A particle in a polyiamond of twelve triangles

▲A ▼B ▲C ·· ··
▼D ▲E ▼F ▲G ··
▲H ▼I ▲J ▼K ▲L

These equilateral triangles of side 1 are joined along their common edges. Bound the lowest eigenvalue λ₁ of the continuum −∇² with hard walls. How much must be known about the higher levels?

Bounds are rounded outwards (lower ones down, upper ones up), and the tabulated levels μ are rounded down and Ritz values up. Gaps come from the printed bounds.

The area is 3√3, so Faber–Krahn gives λ₁ ≥ 3.496. Along the three lattice directions, chord lengths ℓ are at most (3, 3, 3) in I; (3, 3, 2) in C, E, F, J and K; (3, 2, 2) in A, B, D and G. Each chord costs at least π²/ℓ², |∇ψ|² is 2/3 of the three squared derivatives' sum, and no triangle, listed or not, has a smaller Σ1/ℓ² than the first, so λ₁ ≥ (2π²/3)(1/9 + 1/9 + 1/9) ≥ 2.193.

Crouzeix–Raviart functions are linear on each triangle and match only at edge midpoints. Their lowest level μ obeys μu = 16u − 4s, where s sums u over the other edges of an edge's two triangles. By Collatz–Wielandt, the largest s/u for any positive u on the 13 inner edges bounds μ from below:

edge | u | s | s/u ≤
AB | 14 | 21 + 19 = 40 | 2.858
AD | 21 | 14 + 50 = 64 | 3.048
BC | 19 | 14 + 44 = 58 | 3.053
CF | 44 | 19 + 67 + 47 = 133 | 3.023
DE | 50 | 21 + 67 + 64 = 152 | 3.040
EF | 67 | 44 + 50 + 64 + 47 = 205 | 3.060
EI | 64 | 50 + 67 + 35 + 43 = 195 | 3.047
FG | 47 | 44 + 67 + 33 = 144 | 3.064
GK | 33 | 47 + 32 + 22 = 101 | 3.061
HI | 35 | 64 + 43 = 107 | 3.058
IJ | 43 | 64 + 35 + 32 = 131 | 3.047
JK | 32 | 33 + 43 + 22 = 98 | 3.063
KL | 22 | 33 + 32 = 65 | 2.955

So μ ≥ 16 − 4×144/47 = 176/47, from FG. Liu's bound 1/λ₁ ≤ 1/μ + (0.1893h)² allows for what such functions miss on triangles of side h. With h = 1 it gives λ₁ ≥ 3.301. From above, take a continuous piecewise linear ψ with these values on the lattice with h = 1/2, where dots lie on the wall:

     ·   ·   ·
   ·   7   8   ·
 ·   8  16  13   ·
   ·  13  20  14   ·
     ·  15  18  10   ·
   ·   6  11  10   5   ·
 ·   ·   ·   ·   ·   ·   ·

With Σψ² = 2298 and Σψψ′ = 5112 over neighbouring pairs, λ₁ ≤ 32(6894 − 5112)/(6894 + 5112) ≤ 4.750. On finer meshes, the same two methods give:

h | edges | μ | lower | upper | gap/upper | time
1/2 | 62 | 4.201 | 4.048 | 4.744 | 15% | 10 ms
1/4 | 268 | 4.316 | 4.274 | 4.468 | 4.3% | 20 ms
1/8 | 1112 | 4.3509 | 4.340 | 4.395 | 1.3% | 40 ms
1/16 | 4528 | 4.361 | 4.358 | 4.375 | 0.39% | 0.2 s (also bounding λ₂ to λ₅)

The finest mesh also proves λ₂ ≥ ρ = 8.37. For a normalized trial state u of energy Λ < ρ and a field σ with div σ = −Λu, let η² = ∫|σ − ∇u|². Lehmann–Goerisch gives 1/λ₁ ≤ 1/Λ + ρη²/(Λ²(ρ − Λ)).

degree | triangles | η² | lower | upper Λ | gap/upper | time
2 | 48 | 0.019 | 4.342 | 4.382 | 0.91% | 10 ms
4 | 48 | 0.00256 | 4.3629 | 4.3683 | 0.12% | 20 ms
2 | 76, graded | 0.0061 | 4.359 | 4.3726 | 0.31% | 20 ms
4 | 104, graded | 1.5×10⁻⁵ | 4.366570 | 4.366602 | 0.00073% | 30 ms

Keep degree 4 without grading, whose lowest Ritz values are 4.3683, 8.393, 12.61 and 14.87. With n states, ρ must bound level n + 1 and exceed the n-th of these.

n | source of ρ | ρ | λ₁ ≥ | gap/4.3683
1 | two equal discs (Krahn–Szegő) | 6.99 | 4.3614 | 0.16%
1 | h = 1/2 | 7.53 | 4.3621 | 0.14%
1 | h = 1/4 | 8.15 | 4.3627 | 0.13%
1 | h = 1/16 | 8.37 | 4.3629 | 0.12%
2 | h = 1/16 | 12.5 | 4.3643 | 0.092%
4 | h = 1/16 | 17.8 | 4.3648 | 0.080%